A Jastrow factor for the transverse-field Ising model on an open chain of six sites

Each site has a spin ½ with Pauli matrices X, Y, Z, and a string is a product of these. Enclose the lowest eigenvalue E₀ of
  (a) H = −Z₁Z₂ − Z₂Z₃ + 2Z₃Z₄ − Z₄Z₅ − Z₅Z₆ − 2X₁ − 3X₂ − 4X₃ − 4X₄ − 3X₅ − 2X₆
  (b) H = −Z₁Z₂ + 2Z₂Z₃ − Z₃Z₄ + 2Z₄Z₅ − Z₅Z₆ − 3X₁ − 2X₂ − 2X₃ − 2X₄ − 2X₅ − 3X₆

Bounds are rounded outwards (lower ones down, upper ones up). Percentages come from the rounded numbers as printed.

(a) Call a bond broken if its ZZ term is positive, and let ψ be the product of a factor x for each broken bond. No off-diagonal element of H is positive, so the least value of Hψ/ψ is a lower bound (Barta). Flipping a spin multiplies ψ by x for each of its bonds that breaks, and by 1/x for each that heals. Divide the size of each ZZ coupling into shares for its first and second site. Then Hψ/ψ is a sum over sites of a field term, the coefficient of X times those factors, and a bond term, the shares of the broken bonds minus those of the others. Each site can be minimized separately. Take
bond | x | shares of its two sites
1–2 | 4/5 | 1/2, 1/2
2–3 | 7/8 | 1/2, 1/2
3–4 | 4/5 | 1, 1
4–5 | 7/8 | 1/2, 1/2
5–6 | 4/5 | 1/2, 1/2
Each line names a site's bonds, and gives its field term plus its bond term for every pattern, in binary order with 1 for broken (00, 01, 10, 11 for two bonds):
  sites 1 (1–2) and 6 (5–6), x = (4/5), shares (1/2): −8/5 − 1/2, −5/2 + 1/2; least −21/10
  site 2 (1–2, 2–3), x = (4/5, 7/8), shares (1/2, 1/2): −21/10 − 1, −96/35, −105/32, −30/7 + 1; least −23/7
  site 3 (2–3, 3–4), x = (7/8, 4/5), shares (1/2, 1): −14/5 − 3/2, −35/8 + 1/2, −128/35 − 1/2, −40/7 + 3/2; least −43/10
  site 4 (3–4, 4–5), x = (4/5, 7/8), shares (1, 1/2): −14/5 − 3/2, −128/35 − 1/2, −35/8 + 1/2, −40/7 + 3/2; least −43/10
  site 5 (4–5, 5–6), x = (7/8, 4/5), shares (1/2, 1/2): −21/10 − 1, −105/32, −96/35, −30/7 + 1; least −23/7
So E₀ ≥ −21/10 − 23/7 − 43/10 − 43/10 − 23/7 − 21/10 = −678/35 ≥ −19.3715.

For an upper bound, take these blocks side by side (unnormalized, with Z = 1 on ↑):
  5|↑↑⟩ + 4|↑↓⟩ + 4|↓↑⟩ + 5|↓↓⟩ on sites 1 and 2, with ⟨X₁⟩ = ⟨X₂⟩ = 40/41, ⟨Z₂⟩ = 0, ⟨Z₁Z₂⟩ = 9/41
  3|↑↑⟩ + 4|↑↓⟩ + 4|↓↑⟩ + 3|↓↓⟩ on sites 3 and 4, with ⟨X₃⟩ = ⟨X₄⟩ = 24/25, ⟨Z₃⟩ = ⟨Z₄⟩ = 0, ⟨Z₃Z₄⟩ = −7/25
  5|↑↑⟩ + 4|↑↓⟩ + 4|↓↑⟩ + 5|↓↓⟩ on sites 5 and 6, with ⟨X₅⟩ = ⟨X₆⟩ = 40/41, ⟨Z₅⟩ = 0, ⟨Z₅Z₆⟩ = 9/41
A term's mean is the product of its parts' means in the blocks. This gives ⟨H⟩ = −9/41 + 2·(−7/25) − 9/41 − 2·(40/41) − 3·(40/41) − 4·(24/25) − 4·(24/25) − 3·(40/41) − 2·(40/41) ≤ −18.4351.

Hence −19.3715 ≤ E₀ ≤ −18.4351, a gap of 5.1% of the trial energy's depth below the spectrum's mean (at 0). Numerically (uncertified) E₀ ≈ −18.5943, so the lower bound has 83% of the slack.

(b) Take
bond | x | shares of its two sites
1–2 | 4/5 | 3/4, 1/4
2–3 | 2/3 | 1, 1
3–4 | 4/5 | 1/2, 1/2
4–5 | 2/3 | 1, 1
5–6 | 4/5 | 1/4, 3/4
The site terms are
  sites 1 (1–2) and 6 (5–6), x = (4/5), shares (3/4): −12/5 − 3/4, −15/4 + 3/4; least −63/20
  site 2 (1–2, 2–3), x = (4/5, 2/3), shares (1/4, 1): −16/15 − 5/4, −12/5 + 3/4, −5/3 − 3/4, −15/4 + 5/4; least −5/2
  site 3 (2–3, 3–4), x = (2/3, 4/5), shares (1, 1/2): −16/15 − 3/2, −5/3 − 1/2, −12/5 + 1/2, −15/4 + 3/2; least −77/30
  site 4 (3–4, 4–5), x = (4/5, 2/3), shares (1/2, 1): −16/15 − 3/2, −12/5 + 1/2, −5/3 − 1/2, −15/4 + 3/2; least −77/30
  site 5 (4–5, 5–6), x = (2/3, 4/5), shares (1, 1/4): −16/15 − 5/4, −5/3 − 3/4, −12/5 + 3/4, −15/4 + 5/4; least −5/2
So E₀ ≥ −63/20 − 5/2 − 77/30 − 77/30 − 5/2 − 63/20 = −493/30 ≥ −16.4334.

For an upper bound, take these blocks side by side:
  2|↑↑↑⟩ + 4|↑↑↓⟩ + 3|↑↓↑⟩ + 2|↑↓↓⟩ + 2|↓↑↑⟩ + 3|↓↑↓⟩ + 4|↓↓↑⟩ + 2|↓↓↓⟩ on sites 1, 2 and 3, with ⟨X₁⟩ = 32/33, ⟨X₂⟩ = ⟨X₃⟩ = 28/33, ⟨Z₃⟩ = 0, ⟨Z₁Z₂⟩ = 7/33, ⟨Z₂Z₃⟩ = −17/33
  2|↑↑↑⟩ + 2|↑↑↓⟩ + 3|↑↓↑⟩ + 4|↑↓↓⟩ + 4|↓↑↑⟩ + 3|↓↑↓⟩ + 2|↓↓↑⟩ + 2|↓↓↓⟩ on sites 4, 5 and 6, with ⟨X₄⟩ = ⟨X₅⟩ = 28/33, ⟨Z₄⟩ = 0, ⟨X₆⟩ = 32/33, ⟨Z₄Z₅⟩ = −17/33, ⟨Z₅Z₆⟩ = 7/33
This gives ⟨H⟩ = −7/33 + 2·(−17/33) + 2·(−17/33) − 7/33 − 3·(32/33) − 2·(28/33) − 2·(28/33) − 2·(28/33) − 2·(28/33) − 3·(32/33) = −166/11 ≤ −15.0909.

Hence −16.4334 ≤ E₀ ≤ −15.0909, a gap of 8.9% of the trial energy's depth below the spectrum's mean (at 0). Numerically E₀ ≈ −15.3116, so the lower bound has 84% of the slack.